Free energy of the spin-1 Ising model with couplings of both signs in a field on the square lattice with two types of bond

The infinite square lattice has a site at each integer (x,y). Sites that differ by (1,0) share a bond of type 1, and those that differ by (0,1) share a bond of type 2. Each site has a spin σ = +1, 0 or −1. The Boltzmann weight has a factor (5/2)^(σᵢσⱼ) for each bond of type 1, (2/3)^(σᵢσⱼ) for each bond of type 2 and (4/3)^σᵢ for each site. Bound κ = lim Z^(1/N), where Z sums these weights on a rectangle of N sites with free boundaries. The free energy per site is −kT ln κ.

Bounds are rounded outwards (lower ones down, upper ones up), and the gaps between them come from the printed numbers.

Let λₙ and μₙ be the growth factors of Z per row on an open strip and on a cylinder, with rows of n sites along y. Building Z column by column instead uses a matrix S that is symmetric, because the weights are mirror symmetric. Rayleigh's principle for S, with half of a strip as trial vector, gives κ^(n−m) ≥ λₙ/λₘ for odd m < n, and tr Sⁿ gives κⁿ ≤ μₙ for even n (Calkin–Wilf).

Each growth factor is the top eigenvalue of a transfer matrix T. Rows equivalent under spatial symmetry form one class. Entry (i, j) sums the weights of all rows of class j that can follow one of class i.

Strip of 1, on +, 0, −: 120T = [400 120 36; 160 120 90; 64 120 225] maps (16, 9, 8) to (7768, 4360, 3904), so 4360/9 ≤ 120λ₁ ≤ 3904/8. Numerically, λ₁ ≈ 4.0465.
Strip of 2, on ++, +0, +−, 00, 0−, −−: 21600T = [160000 144000 64800 21600 12960 1296; 64000 100800 93960 21600 22680 3240; 25600 83520 207684 21600 46980 8100; 25600 57600 64800 21600 32400 8100; 10240 40320 93960 21600 56700 20250; 4096 23040 64800 21600 81000 50625] maps (37, 27, 34, 17, 19, 17) to (12646672, 9137440, 11661016, 5826100, 6450910, 5743657), so 5743657/17 ≤ 21600λ₂ ≤ 11661016/34. Numerically, λ₂ ≈ 15.802.
Cylinder of 2, joined both ways round, on ++, +0, +−, 00, 0−, −−: 32400T = [160000 216000 145800 32400 19440 1296; 64000 151200 211410 32400 34020 3240; 25600 125280 467289 32400 70470 8100; 25600 86400 145800 32400 48600 8100; 10240 60480 211410 32400 85050 20250; 4096 34560 145800 32400 121500 50625] maps (38, 35, 57, 24, 30, 25) to (23343800, 21653570, 35087273, 14745500, 18391640, 15364073), so 18391640/30 ≤ 32400μ₂ ≤ 21653570/35. Numerically, μ₂ ≈ 19.006.

Each eigenvalue lies between a Rayleigh quotient and the largest ratio (Tv)ᵢ/vᵢ of a positive vector (Collatz–Wielandt), and what follows uses those enclosures unrounded, or the exact values. The table takes the best m, and gives the least gap so far in ln κ over the estimated entropy, Δ ≈ 0.52 per site.
n | m | κ ≥ | κ ≤ | gap/Δ | time
2 | 1 | 3.9051 | 4.3596 | 21% | <0.01 s
3 | 1 | 4.1494 | – | 9.5% | <0.01 s
4 | 1 | 4.0801 | 4.2168 | 3.1% | <0.01 s
5 | 3 | 4.1746 | – | 1.9% | <0.01 s
6 | 1 | 4.1188 | 4.1942 | 0.90% | 0.01 s
7 | 5 | 4.1776 | – | 0.76% | 0.01 s
8 | 1 | 4.1358 | 4.1867 | 0.42% | 0.1 s
9 | 7 | 4.1784 | – | 0.38% | 0.1 s
10 | 1 | 4.1454 | 4.1834 | 0.23% | 1 s
11 | 9 | 4.1787 | – | 0.22% | 1 s
12 | 3 | 4.1520 | 4.1817 | 0.14% | 12 s

Parity matters here: λ₃/λ₂ = 4.409 exceeds κ and μ₃^(1/3) = 3.997 is below κ. The trial vector may also weight the states +, 0, − along each side of the strip: (4, 3, 3) lifts √(λ₃/λ₁) from 4.1494 to 4.1766, and (3, 3, 5) lifts √(λ₅/λ₃) from 4.1746 to 4.1788. Strips and cylinders with rows along x give 4.161 ≤ κ ≤ 4.207 up to n = 8.

Altogether 4.1788 ≤ κ ≤ 4.1817, so 1.43002 ≤ ln κ ≤ 1.43072. With all weights raised to the powers 1 ∓ 0.1, μ₁₂ gives κ ≤ 3.8582 and κ ≤ 4.6243. As ln κ is convex in that power, chords to κ ≥ 4.1788 bound its slope, the mean log weight per site: 0.79 ≤ ⟨ln w⟩ ≤ 1.02. So the entropy has 0.41 ≤ ln κ − ⟨ln w⟩ ≤ 0.65.